Where the heavier nuclei go in He₂H₃⁶⁺ as an evenly spaced chain

Sites 1–5 are fixed on the z axis at 0, 0.9, 1.8, 2.7 and 3.6. Arrangement I has He on 1 and 2; II has He on 1 and 3; III has He on 1 and 4; IV has He on 1 and 5; V has He on 2 and 3; VI has He on 2 and 4. The other sites hold protons. An electron in ℝ³ has H = −½Δ − Σ Zᵢ/rᵢ in atomic units, Zᵢ being the 5 charges and rᵢ its distances to them. How do I, II, III, IV, V and VI rank by the ground energy E, and by E + U with the nuclear repulsion U?

Bounds are rounded outwards (lower ones down, upper ones up). Differences and the percentage come from the printed bounds.

First, each one's point group, its repulsion, and the upper bound from an atomic orbital exp(−Zᵢrᵢ) on the best site:
I (C∞v): U = 8/0.9 + 5/1.8 + 4/2.7 + 2/3.6 is in [13.70370, 13.70371]. Site 2 feels the potential 3/0.9 + 1/1.8 + 1/2.7 ≈ 4.26, and gives E ≤ −6.00.
II (C∞v): U = 7/0.9 + 7/1.8 + 3/2.7 + 2/3.6 is in [13.33333, 13.33334]. Site 3 feels the potential 2/0.9 + 3/1.8 ≈ 3.89, and gives E ≤ −5.71.
III (C∞v): U = 7/0.9 + 5/1.8 + 5/2.7 + 2/3.6 is in [12.96296, 12.96297]. Site 4 feels the potential 2/0.9 + 1/1.8 + 2/2.7 ≈ 3.52, and gives E ≤ −5.34.
IV (D∞h): U = 6/0.9 + 5/1.8 + 4/2.7 + 4/3.6 is in [12.03703, 12.03704]. Site 1 feels the potential 1/0.9 + 1/1.8 + 1/2.7 + 2/3.6 ≈ 2.59, and gives E ≤ −4.50.
V (C∞v): U = 9/0.9 + 6/1.8 + 3/2.7 + 1/3.6 is in [14.72222, 14.72223]. Site 3 feels the potential 3/0.9 + 2/1.8 ≈ 4.44, and gives E ≤ −6.18.
VI (D∞h): U = 8/0.9 + 6/1.8 + 4/2.7 + 1/3.6 is in [13.98148, 13.98149]. Site 2 feels the potential 2/0.9 + 2/1.8 + 1/2.7 ≈ 3.70, and gives E ≤ −5.52.

By Lieb's monotonicity theorem, E can't fall if none of the 10 distances shrinks. No matching of equal nuclei does that for any two of I, II, III, IV, V and VI.

Write E = −k²/2. Relative to −½Δ + k²/2, each k/rᵢ has the eigenvalue 1/n on the nth shell of Sturmians (hydrogen orbitals with exponent k) about its site. Raising these to 1/(N+1) past shell N can only strengthen the attraction, and dropping them only weaken it, so finite matrices enclose E (Birman–Schwinger). The table has these enclosures, and how many of the 15 pairs they order.
N | I | II | III | IV | V | VI | by E | by E+U | time
2 | [−7.74, −4.69] | [−7.24, −4.13] | [−7.18, −3.87] | [−6.98, −3.46] | [−7.81, −4.89] | [−7.28, −4.22] | 0 | 0 | 0.2 s
4 | [−6.62, −5.69] | [−6.12, −5.42] | [−5.87, −4.98] | [−5.41, −4.47] | [−6.86, −6.15] | [−6.19, −5.51] | 6 | 2 | 0.2 s
6 | [−6.41, −6.07] | [−5.98, −5.80] | [−5.65, −5.38] | [−5.13, −4.83] | [−6.73, −6.53] | [−6.04, −5.84] | 14 | 11 | 0.2 s
8 | [−6.35, −6.22] | [−5.947, −5.877] | [−5.60, −5.49] | [−5.07, −4.94] | [−6.690, −6.613] | [−6.000, −5.922] | 14 | 11 | 0.3 s
12 | [−6.321, −6.285] | [−5.931, −5.908] | [−5.572, −5.540] | [−5.034, −5.000] | [−6.673, −6.648] | [−5.983, −5.958] | 15 | 12 | 0.5 s

N = 12 leaves open I/II, I/III, II/III in E + U. The ground state is invariant under its point group, and the same shells give a floor ρ under the second invariant level. So an invariant Gaussian trial function with variance σ² has Temple's E ≥ ⟨H⟩ − σ²/(ρ − ⟨H⟩).
I: 255 functions (17 s) give E ≤ ⟨H⟩ ≤ −6.308130 and σ² ≤ 0.000351; with ρ = −4.68, E(I) ≥ −6.308130 − 0.000351/1.62813 ≥ −6.30835.
II: 255 functions (19 s) give E ≤ ⟨H⟩ ≤ −5.922525 and σ² ≤ 0.000159; with ρ = −4.92, E(II) ≥ −5.922525 − 0.000159/1.002525 ≥ −5.92269.
III: 255 functions (17 s) give E ≤ ⟨H⟩ ≤ −5.560291 and σ² ≤ 0.000148; with ρ = −4.94, E(III) ≥ −5.560291 − 0.000148/0.620291 ≥ −5.56053.

With the best bounds above, the differences in E are I − V in [0.339, 0.365], VI − I in [0.325, 0.351], II − VI in [0.035, 0.061], III − II in [0.36199, 0.36240] and IV − III in [0.526, 0.561]. So V < I < VI < II < III < IV. The widest enclosure is 2.1% of the least difference between V and IV, 1.614. Despite a smaller U, I binds the electron better than VI. The single orbitals wrongly put II below VI. The differences in E + U are I − IV in [0.358, 0.393], III − I in [0.00685, 0.00733], II − III in [0.00796, 0.00839], VI − II in [0.587, 0.613] and V − VI in [0.025, 0.076]. So IV < I < III < II < VI < V. I beats II and I beats III in spite of more repulsion.